Ground-state bootstrap of a Fermi–Pasta–Ulam–Tsingou chain with fixed ends

On the whole of ℝ³, with ħ = 1, H = ½(p_x² + p_y² + p_z²) + V and
  V = [x³ + (y − x)³ + (z − y)³ − z³] + 0.5[x⁴ + (y − x)⁴ + (z − y)⁴ + z⁴].
Bound the ground energy E₀ on both sides.

Bounds, including derived ones, are rounded outwards (lower ones down, upper ones up). Widths, growth factors and percentages come from the printed numbers.

Expanded, V = x⁴ − 2x³y + 3x²y² − 2xy³ + y⁴ − 2y³z + 3y²z² − 2yz³ + z⁴ + 3x²y − 3xy² + 3y²z − 3yz². The ground state is invariant under (x, y, z) → (−z, −y, −x). The partial derivatives of V are
  V_x = 4x³ − 6x²y + 6xy² − 2y³ + 6xy − 3y²
  V_y = −2x³ + 6x²y − 6xy² + 4y³ − 6y²z + 6yz² − 2z³ + 3x² − 6xy + 6yz − 3z²
  V_z = −2y³ + 6y²z − 6yz² + 4z³ + 3y² − 6yz
Stationarity, ⟨[H, O]⟩ = 0, gives
  O = xp_x: ⟨p_x²⟩ = 4⟨x⁴⟩ − 6⟨x³y⟩ + 6⟨x²y²⟩ − 2⟨xy³⟩ + 6⟨x²y⟩ − 3⟨xy²⟩
  O = yp_y: ⟨p_y²⟩ = −2⟨x³y⟩ + 6⟨x²y²⟩ − 6⟨xy³⟩ + 4⟨y⁴⟩ − 6⟨y³z⟩ + 6⟨y²z²⟩ − 2⟨yz³⟩ + 3⟨x²y⟩ − 6⟨xy²⟩ + 6⟨y²z⟩ − 3⟨yz²⟩
  O = p_x: 4⟨x³⟩ − 6⟨x²y⟩ + 6⟨xy²⟩ − 2⟨y³⟩ + 6⟨xy⟩ − 3⟨y²⟩ = 0
  O = xp_y − yp_x: −2⟨x⁴⟩ + 2⟨x³y⟩ − 2⟨xy³⟩ − 6⟨xy²z⟩ + 6⟨xyz²⟩ − 2⟨xz³⟩ + 2⟨y⁴⟩ + 3⟨x³⟩ − 6⟨x²y⟩ − 6⟨xy²⟩ + 6⟨xyz⟩ − 3⟨xz²⟩ + 3⟨y³⟩ = 0
  O = yp_z − zp_y: 2⟨x³z⟩ − 6⟨x²yz⟩ + 6⟨xy²z⟩ − 2⟨y⁴⟩ + 2⟨y³z⟩ − 2⟨yz³⟩ + 2⟨z⁴⟩ − 3⟨x²z⟩ + 6⟨xyz⟩ + 3⟨y³⟩ − 6⟨y²z⟩ − 6⟨yz²⟩ + 3⟨z³⟩ = 0
So E₀ = ⟨ε⟩, with ε = 3x⁴ − 6x³y + 9x²y² − 6xy³ + 3y⁴ − 6y³z + 9y²z² − 6yz³ + 3z⁴ + 7.5x²y − 7.5xy² + 7.5y²z − 7.5yz².

Every state has ⟨O†O⟩ ≥ 0, and the ground state also has ⟨O†[H, O]⟩ ≥ 0, as O cannot lower its energy. For O = ∂_x + W, with a polynomial W, these are ⟨P⟩ ≥ 0 and ⟨N⟩ ≥ 0, where
  P = xV_x + W² − W_x, N = ½V_xx − 2WV_x + 0.5|∇W|², and likewise in the other variables.

From below:
  O = ∂_x − 0.3 + 1.3x − 0.3y − 0.1z + 0.5x² + 0.6xy + 0.1xz − 0.3y²: P₁ = 4.25x⁴ − 5.4x³y + 0.1x³z + 6.06x²y² + 0.12x²yz + 0.01x²z² − 2.36xy³ − 0.06xy²z + 0.09y⁴ + 1.3x³ + 7.26x²y + 0.16x²z − 4.14xy² − 0.18xyz − 0.02xz² + 0.18y³ + 0.06y²z + 1.39x² − 1.14xy − 0.32xz + 0.27y² + 0.06yz + 0.01z² − 1.78x − 0.42y − 0.04z − 1.21
  O = ∂_y − 0.5x + 1.4y − 0.5z + 0.8x² − 1.2xy + 1.2yz − 0.8z²: P₂ = 0.64x⁴ − 3.92x³y + 7.44x²y² + 1.92x²yz − 1.28x²z² − 6xy³ − 2.88xy²z + 1.92xyz² + 4y⁴ − 6y³z + 7.44y²z² − 3.92yz³ + 0.64z⁴ − 0.8x³ + 6.44x²y − 0.8x²z − 9.36xy² + 0.8xz² + 9.36y²z − 6.44yz² + 0.8z³ + 0.25x² − 1.4xy + 0.5xz + 1.96y² − 1.4yz + 0.25z² + 1.2x − 1.2z − 1.4
  O = ∂_z + 0.3 − 0.1x − 0.3y + 1.3z − 0.1xz + 0.3y² − 0.6yz − 0.5z²: P₃ = 0.01x²z² − 0.06xy²z + 0.12xyz² + 0.1xz³ + 0.09y⁴ − 2.36y³z + 6.06y²z² − 5.4yz³ + 4.25z⁴ + 0.02x²z − 0.06xy² + 0.18xyz − 0.16xz² − 0.18y³ + 4.14y²z − 7.26yz² − 1.3z³ + 0.01x² + 0.06xy − 0.32xz + 0.27y² − 1.14yz + 1.39z² + 0.04x + 0.42y + 1.78z − 1.21
  ε − 0.5P₁ − 0.5P₂ − 0.5P₃ = 0.555x⁴ − 1.34x³y − 0.05x³z + 2.25x²y² − 1.02x²yz + 0.63x²z² − 1.82xy³ + 1.5xy²z − 1.02xyz² − 0.05xz³ + 0.91y⁴ − 1.82y³z + 2.25y²z² − 1.34yz³ + 0.555z⁴ − 0.25x³ + 0.65x²y + 0.31x²z − 0.72xy² − 0.31xz² + 0.72y²z − 0.65yz² + 0.25z³ − 0.825x² + 1.24xy + 0.07xz − 1.25y² + 1.24yz − 0.825z² + 0.27x − 0.27z + 1.91
This is 1.3 plus a sum of squares, whose exact Gram matrix has size 10.
Hence E₀ ≥ 1.3.

From above:
  O = ∂_x + 3.5x: N₄ = −28x⁴ + 42x³y − 42x²y² + 14xy³ − 42x²y + 21xy² + 6x² − 6xy + 3y² + 3y + 6.125
  O = ∂_y + 3.8y: N₅ = 15.2x³y − 45.6x²y² + 45.6xy³ − 30.4y⁴ + 45.6y³z − 45.6y²z² + 15.2yz³ − 22.8x²y + 45.6xy² − 45.6y²z + 22.8yz² + 3x² − 6xy + 6y² − 6yz + 3z² − 3x + 3z + 7.22
  O = ∂_z + 3.5z: N₆ = 14y³z − 42y²z² + 42yz³ − 28z⁴ − 21y²z + 42yz² + 3y² − 6yz + 6z² − 3y + 6.125
  −ε − 0.13N₄ − 0.12N₅ − 0.13N₆ − 0.07V_x + 0.07V_z = 0.64x⁴ − 1.284x³y + 1.932x²y² − 1.292xy³ + 0.648y⁴ − 1.292y³z + 1.932y²z² − 1.284yz³ + 0.64z⁴ − 0.28x³ + 1.116x²y − 1.122xy² + 1.122y²z − 1.116yz² + 0.28z³ − 1.14x² + 1.08xy − 1.08y² + 1.08yz − 1.14z² + 0.36x − 0.36z − 2.4589
This is −3.8 plus a sum of squares, whose exact Gram matrix has size 10.
Hence E₀ ≤ 3.8.

Give weight 1 to x, y and z and weight 2 to each momentum. Both conditions, for all O up to a total weight, and stationarity, for products of two such O, form a semidefinite program in the moments. Its least and greatest ⟨H⟩ bound E₀, and its duals are checked exactly. The width between the bounds is relative to the zero-point energy, E₀ − min V ≈ 2.50.

constraints | free moments | lower | upper | width | seconds
⟨V⟩ with position moments only | 18 | −0.4724 | none | — | 0.02
weight 2, without ⟨O†[H, O]⟩ ≥ 0 | 16 | 1.45 | none | — | 0.04
weight 2 (13 operators) | 24 | 1.45 | 3.34 | 0.76 | 0.06
weight 3 (32 operators) | 68 | 2.001 | 2.21 | 0.084 | 0.5
weight 4 (71 operators) | 135 | 2.02856 | 2.0336 | 0.0020 | 4
weight 5 (140 operators) | 274 | 2.0288354 | 2.028863 | 1.1×10⁻⁵ | 45

Trial states give E₀ ≤ 2.28 (Hartree product) and E₀ ≤ 2.0288369 (24 oscillator states a variable). The bootstrap's upper bound passes the first at weight 3.

With constraints left out at weight 3, each bound's distance from the opposite end of the best interval, [2.0288354, 2.0288369], grows by the factor in brackets:

restriction | lower | upper
no O above weight 2 mixes variables | 1.81 (×7.9) | 2.75 (×4.0)
⟨O†O⟩ only without momenta | −0.57 (×93) | 2.86 (×4.6)
⟨O†[H, O]⟩ ≥ 0 only to weight 2, stationarity kept | 1.45 (×21) | 3.34 (×7.2)
⟨O†O⟩ only to weight 2 | 1.45 (×21) | 3.22 (×6.6)
no O of weight 3 acts on x or z | 1.60 (×15) | 3.25 (×6.7)

The same constraints bound other means. The further columns are uncertified.

mean of | certified at weight 3 | a loose optimum at weight 2, without ⟨O†[H, O]⟩ ≥ 0 | Hartree product state
x | [0.044, 0.122] | 0.16 | 0.18
x² | [0.312, 0.389] | 0.37 | 0.27
y² | [0.35, 0.46] | 0.54 | 0.25
xy | [0.099, 0.168] | 0.083 | 0 within 10⁻⁴
xz | [0.015, 0.080] | −0.011 | −0.032
x⁴ | [0.27, 0.43] | 0.19 | 0.20
p_x² | [0.95, 1.08] | 0.78 | 1.07

O = 0.79x + y + 0.79z − 0.21x² − 0.05xy + 0.05yz + 0.21z² − 0.05x³ − 0.05z³ has zero mean, ⟨O[H, O]⟩ ≤ 1.0799 and ⟨O²⟩ ≥ 1.0591, so E₁ − E₀ ≤ 1.020 (diagonalization gives 0.915). A Gaussian with variances 0.23, 0.25 and 0.23, centred at (0.17, 0, −0.17), gives E₀ ≤ 2.307, above the best upper bound by 11% of the zero-point energy. The harmonic approximation min V + ½Σω, with min V ≈ −0.472 and ω ≈ 1.43, 2.50, 3.28, gives 3.133, which is provably too high.